A one-dimensional complex A₄B₂ with contact forces

The real line holds four bosons A of mass 4 and charge −1 and two bosons B of mass 5 and charge 1. H = Σpᵢ²/2mᵢ + Σgᵢⱼδ(xᵢ − xⱼ) over 15 pairs (ħ = 1), with the charges' products g(AA) = 1, g(AB) = −1 and g(BB) = 1. Is A₄B₂ stable, and where is the bottom E of its spectrum?

Decimal bounds are rounded outwards (lower ones down, upper ones up). Percentages come from the printed bounds.

A pair of reduced mass μ has the cusp exp(−κ|x|), with κ = −μg: κ(AA) = −1 × 2 = −2, κ(AB) = 1 × 20/9 = 20/9 and κ(BB) = −1 × 5/2 = −5/2. So AB is bound at −½ × 20/9 × 1 = −10/9.

Hall–Post: the internal kinetic energy is the sum of the pairs' relative ones with weights (mᵢ + mⱼ)/26, and each weight divides that pair's energy. Dropping the AA and BB repulsion leaves E ≥ −8 × (10/9)/(9/26) = −2080/81 ≥ −25.6791.

Barta: E is at least the least Hψ/ψ of any positive ψ. The product ψ of the 15 cusps cancels every δ, and decays in each gap at the rate a = Σκ of the pairs spanning it. With vᵢ = −∂ᵢ ln ψ/mᵢ, the nine orderings up to reflection have
ordering | a | v | Hψ/ψ = −Σ½mv²
AAAABB | −14/9, 8/9, 22/3, 160/9, 115/18 | 7/18, −11/18, −29/18, −47/18, 41/18, 23/18 | −11965/324
AAABAB | −14/9, 8/9, 22/3, 7/18, 115/18 | 7/18, −11/18, −29/18, 25/18, −3/2, 23/18 | −6365/324
AAABBA | −14/9, 8/9, 22/3, 7/18, −14/9 | 7/18, −11/18, −29/18, 25/18, 7/18, −7/18 | −3805/324
AABAAB | −14/9, 8/9, −29/18, 7/18, 115/18 | 7/18, −11/18, 1/2, −1/2, −3/2, 23/18 | −3485/324
AABABA | −14/9, 8/9, −29/18, 7/18, −14/9 | 7/18, −11/18, 1/2, −1/2, 7/18, −7/18 | −925/324
AABBAA | −14/9, 8/9, −29/18, 8/9, −14/9 | 7/18, −11/18, 1/2, −1/2, 11/18, −7/18 | −1085/324
ABAAAB | −14/9, 7/18, −29/18, 7/18, 115/18 | 7/18, −7/18, 1/2, −1/2, −3/2, 23/18 | −3325/324
ABAABA | −14/9, 7/18, −29/18, 7/18, −14/9 | 7/18, −7/18, 1/2, −1/2, 7/18, −7/18 | −85/36
BAAAAB | 115/18, 7/18, −29/18, 7/18, 115/18 | −23/18, 3/2, 1/2, −1/2, −3/2, 23/18 | −5885/324
The least value, in AAAABB, proves E ≥ −11965/324 ≥ −36.9291. The rate between A₂B and A₂B is −29/18, so ψ is not normalizable and is no trial state.

The v need not be a gradient. Squaring ∂ᵢ + mᵢvᵢ proves E ≥ −max Σ½mv² whenever the separation speeds of two neighbours, before and after their exchange, add up to at least −2g: −2 for AA, 2 for AB and −2 for BB. The optimum rounds to this, with v reversed and negated in mirror images.
ordering | v | Σ½mv²
AAAABB | 0, 0, −0.16, −1.16, 1.02, 0.02 | 5.3444
AAABAB | 0, −0.2, −1.2, 0.17, −0.01, 0.98 | 5.43345
AAABBA | 0, −0.16, −1.16, 0.73, −0.27, 0.74 | 5.3521
AABAAB | −0.01, −1.01, −0.13, 0.5, −0.5, 0.95 | 5.3389
AABABA | −0.18, −1.18, −0.15, −0.04, 0.45, 1 | 5.4153
AABBAA | −0.01, −1.01, 0.5, −0.5, 1.01, 0.01 | 5.3308
ABAAAB | −0.66, −0.21, 0.91, 0, −0.87, 0.7 | 5.37645
ABAABA | −0.9, −0.47, 0.5, −0.5, 0.47, 0.9 | 5.3445
BAAAAB | −0.69, 0.86, 0, 0, −0.86, 0.69 | 5.3389
In AAABBA, for instance, AA has 2 × (−0.16) = −0.32, AA has 2 × (−1) = −2, AB has 1.89 + 0.11 = 2 with AABABA, BB has 2 × (−1) = −2 and BA has 1.01 + 0.99 = 2 with AAABAB. Hence E ≥ −5.43345.

For an upper bound, let the rate in a gap depend freely on the two groups that it separates: a = 1.2 for A–A₃B₂, 5.4 for B–A₄B, 4 for A₂–A₂B₂, 3.3 for AB–A₃B, 13.2 for B₂–A₄, 8.1 for A₃–AB₂ and 2.4 for A₂B–A₂B.
ordering | probability, rounded to sum to 1 | v | Σ½mv² | contacts Σga
AAAABB | 0.0056 | −0.3, −0.7, −1.025, −1.275, 1.56, 1.08 | 15.51 | 1.2 + 4 + 8.1 − 13.2 + 5.4 = 5.5
AAABAB | 0.0226 | −0.3, −0.7, −1.025, 0.96, −0.525, 1.08 | 9.033 | 1.2 + 4 − 8.1 − 3.3 − 5.4 = −11.6
AAABBA | 0.1015 | −0.3, −0.7, −1.025, 0.96, 0.42, 0.3 | 6.186 | 1.2 + 4 − 8.1 + 3.3 − 1.2 = −0.8
AABAAB | 0.0761 | −0.3, −0.7, 0.32, −0.225, −0.525, 1.08 | 4.985 | 1.2 − 4 − 2.4 + 3.3 − 5.4 = −7.3
AABABA | 0.3426 | −0.3, −0.7, 0.32, −0.225, 0.42, 0.3 | 2.138 | 1.2 − 4 − 2.4 − 3.3 − 1.2 = −9.7
AABBAA | 0.1413 | −0.3, −0.7, 0.32, −0.32, 0.7, 0.3 | 2.832 | 1.2 − 4 + 2.4 − 4 + 1.2 = −3.2
ABAAAB | 0.0923 | −0.3, −0.42, 0.225, −0.225, −0.525, 1.08 | 4.291 | −1.2 − 3.3 + 2.4 + 3.3 − 5.4 = −4.2
ABAABA | 0.2077 | −0.3, −0.42, 0.225, −0.225, 0.42, 0.3 | 1.445 | −1.2 − 3.3 + 2.4 − 3.3 − 1.2 = −6.6
BAAAAB | 0.0103 | −1.08, 0.525, 0.225, −0.225, −0.525, 1.08 | 7.137 | −5.4 + 3.3 + 2.4 + 3.3 − 5.4 = −1.8
The unrounded entries give E ≤ −3.2191, and sums of 3, 8 and 24 such functions, which lack in–out correlation between identical particles, give −3.2881, −3.3517 and −3.4269 (1.1 s).

Against E ≤ −3.4269, relative gaps are 649% for Hall–Post, 978% for Barta and 57% for the unrounded v, whose bound is −5.3671 (30 ms). Dropping the AA repulsion lowers that to −10.631. Dropping the BB repulsion lowers that to −6.566.

The same bound on the fragments gives thresholds of at least −4.5883 for A + A₃B₂, at least −3.8120 for A₂B + A₂B, at least −3.5259 for AB + A₃B, at least −3.5143 for A₂ + A₂B₂, at least −2.7567 for B + A₄B, at least −2.0529 for A₃ + AB₂ and 0 for B₂ + A₄. The upper bound is not below the value for A + A₃B₂, so stability is left open.